The saturation field of the Hubbard model on the honeycomb lattice with second-neighbour bonds

Spin-½ electrons move on an infinite two-dimensional lattice with sites A and B in each cell. Each cell's bonds, with the far end's cell offset in brackets, are of two types:
  α (first neighbours): A–B, B–A(1,0), B–A(0,1), with t = 1
  β (second neighbours): A–A(1,0), B–B(1,0), A–A(0,1), B–B(0,1), A–A(1,−1), B–B(1,−1), with t = 0.5
Each site has nine bonds.

  H = −Σ_bonds t T_ij + Σ_sites U d_i,

with T_ij = Σ_σ (c†_iσ c_jσ + h.c.), n_i = n_i↑ + n_i↓ and d_i = n_i↑ n_i↓. Here U = 5. There is n = 1 electron per site. A field adds −ω times the total Sᶻ. What is the least ω = ω_c at which the state with all spins up is a ground state?

Bounds are rounded outwards (lower ones down, upper ones up), and Lanczos's values of Δ up. Percentages come from the printed bounds.

A lower bound on ω_c. The polarized state cannot hop, and is an eigenstate of H with energy 0 per site. If one flipped spin changes H by Δ, a dilute gas of them wins for ω < −Δ. Apply S⁻_A − S⁻_B, summed over the cells R with phase exp(ik·R) at k = (0, π). Lanczos's recursion from this state has the diagonal elements 0, 5, 5, 5, 5 and squared couplings 12, 73/3, 2855/219, ≈19.112. Numbers marked ≈ are rounded from exact fractions, which the later steps use. Two vectors give Δ = 2.5 − √(6.25 + 12) ≤ −1.7720, and further ones −2.6690, −2.9416 and −3.0836.
A larger basis has every configuration, up to translation, that H reaches in a few steps from a flip within one site. With 128 of them, the lowest Δ is about −2.150 at k = (0, 0), −2.765 at (0, π/2), −3.116 at (0, π), −2.881 at (π/3, −π/3), −2.789 at (2π/3, −2π/3), −2.983 at (2π/3, 2π/3) and −3.065 at (π, π/2). At k = (0, π) the proved bounds are:
steps | configurations | ω_c is at least
1 | 20 | 2.2043
2 | 62 | 2.9163
3 | 128 | 3.1161
4 | 218 | 3.1828
6 | 470 | 3.2175
8 | 818 | 3.2233
The flip can also fall apart. A hole at k = (0, π) changes H by at most −2.0000, and a distant down electron at k = (0, 0) by at most −1.0000, so ω_c ≥ 3, which is no better.

An upper bound. Spread the terms of one cell of H − ωSᶻ − μ Σ n_i over equivalent places in a cluster operator h, or in several (I, II, …). The whole is then a positive sum of symmetric copies of these, so if all spins up is lowest in each, it is an exact ground state. The table has the least ω for which this was proved, with each type of term's total shared equally and with the shares optimized. In equal sharing, each of several clusters counts once for every symmetric copy that it has per cell. All sites are equivalent. Sites are named by position, so B10 is site B of cell (1,0).
row | sites | bonds | equal weights | optimized | excess over 3.2233 | seconds
(a) | A00 B00; A00 A01 | 1α; 1β | 15.673 | 9.758 | 203% | <0.1
(b) | A00 B00 A01 | 2α 1β | 8.019 | 6.506 | 102% | 0.1
(c) | A00 B00 A01 A10 | 3α 3β | 4.849 | 4.849 | 50% | <0.1
(d) | A01 B01 A10 B10 A11 | 4α 4β | 6.168 | 5.502 | 71% | 0.3
(e) | A00 B00 A01 B01 A10 | 4α 4β | 5.834 | 4.704 | 46% | 0.3
(f) | B00 A01 B01 A10 B10 A11 | 6α 6β | 5.316 | 5.316 | 65% | 0.6
(g) | A01 B01 A02 B10 A11 B11 | 5α 6β | 5.755 | 4.433 | 38% | 0.8
(h) | A00 B00 A01 B01 A10 B10 A11 | 7α 8β | 5.208 | 4.522 | 40% | 3
(i) | A01 B01 A02 B02 B10 A11 B11 | 6α 8β | 5.665 | 4.353 | 35% | 3

Row (a), with sites numbered from 1 as listed, has bonds α 12 in I and β 12 in II. At ω = 9.76 and μ = 1.364, take
  h on I = −3 T_12 + 5(d_1 + d_2)/2 − 1.193(n_1 + n_2)/2 − 9.759(Sᶻ_1 + Sᶻ_2)/2.
  h on II = −3 T_12 + 5(d_1 + d_2)/2 − 1.535(n_1 + n_2)/2 − 9.761(Sᶻ_1 + Sᶻ_2)/2.
All spins up has −6.0725 and −6.4155. With Sᶻ lower by ½, 1, 3/2, … the lowest levels exceed that by about 0.04, 0.0007, 4.92, 9.76 on I; 0.21, 0.002, 5.09, 9.76 on II. So ω_c ≤ 9.76. The table's 9.758 has a separate certificate, not shown, with less rounded coefficients.

Row (b) has bonds α 12 23, β 13. At ω = 6.51 and μ = 1.911, take
  h = −3(T_12 + T_23)/2 − 3 T_13 + 9.849(d_1 + d_3)/2 + 0.151 d_2 − 4.379(n_1 + n_3)/2 + 0.557 n_2 − 10.363(Sᶻ_1 + Sᶻ_3)/2 − 2.657 Sᶻ_2.
All spins up has −10.332. The levels exceed that by about 0.05, 0.003, 0.04, 3.07, 8.88, 13.02. So ω_c ≤ 6.51. The table's 6.506 has a separate certificate.

Row (e) has bonds α 12 23 25 34, β 13 15 24 35. At ω = 4.71 and μ = 0.985, take
  h = −1.788(T_12 + T_25)/2 − 1.037 T_23 − 0.175 T_34 − 1.895(T_13 + T_35)/2 − 0.927 T_15 − 0.178 T_24 + 4.601(d_1 + d_5)/2 + 2.615 d_2 + 2.768 d_3 + 0.016 d_4 − 0.853(n_1 + n_5)/2 − 0.501 n_2 − 0.573 n_3 − 0.043 n_4 − 4.385(Sᶻ_1 + Sᶻ_5)/2 − 2.325 Sᶻ_2 − 2.461 Sᶻ_3 − 0.249 Sᶻ_4.
All spins up has −6.68. The levels exceed that by about 0.002, 0.002, 0.004, 0.10, 0.22, 0.61, 2.61, 4.71, 7.45, 9.42. So ω_c ≤ 4.71. The table's 4.704 has a separate certificate.

Row (g) has bonds α 12 23 25 45 56, β 13 15 24 26 35 46. At ω = 4.44 and μ = 0.86, take
  h = −1.975(T_12 + T_23 + T_45 + T_56)/4 − 1.025 T_25 − 0.948(T_13 + T_46)/2 − 2.052(T_15 + T_24 + T_26 + T_35)/4 + 3.998(d_1 + d_3 + d_4 + d_6)/4 + 6.002(d_2 + d_5)/2 − 0.481(n_1 + n_3 + n_4 + n_6)/4 − 1.239(n_2 + n_5)/2 − 4.49(Sᶻ_1 + Sᶻ_3 + Sᶻ_4 + Sᶻ_6)/4 − 4.39(Sᶻ_2 + Sᶻ_5)/2.
All spins up has −6.16. The levels exceed that by about 0.10, 0.002, 0.02, 0.10, 0.25, 0.47, 1.33, 2.31, 3.29, 4.84, 7.38, 8.88. So ω_c ≤ 4.44. The table's 4.433 has a separate certificate.

Row (i) is best, and equal weights reach only 4.849. Result: 3.2233 ≤ ω_c ≤ 4.353. So no larger complex can lie more than 1.1297 per flip below the best of the trial states. The upper bound comes from row (i), by a separate certificate that is not shown.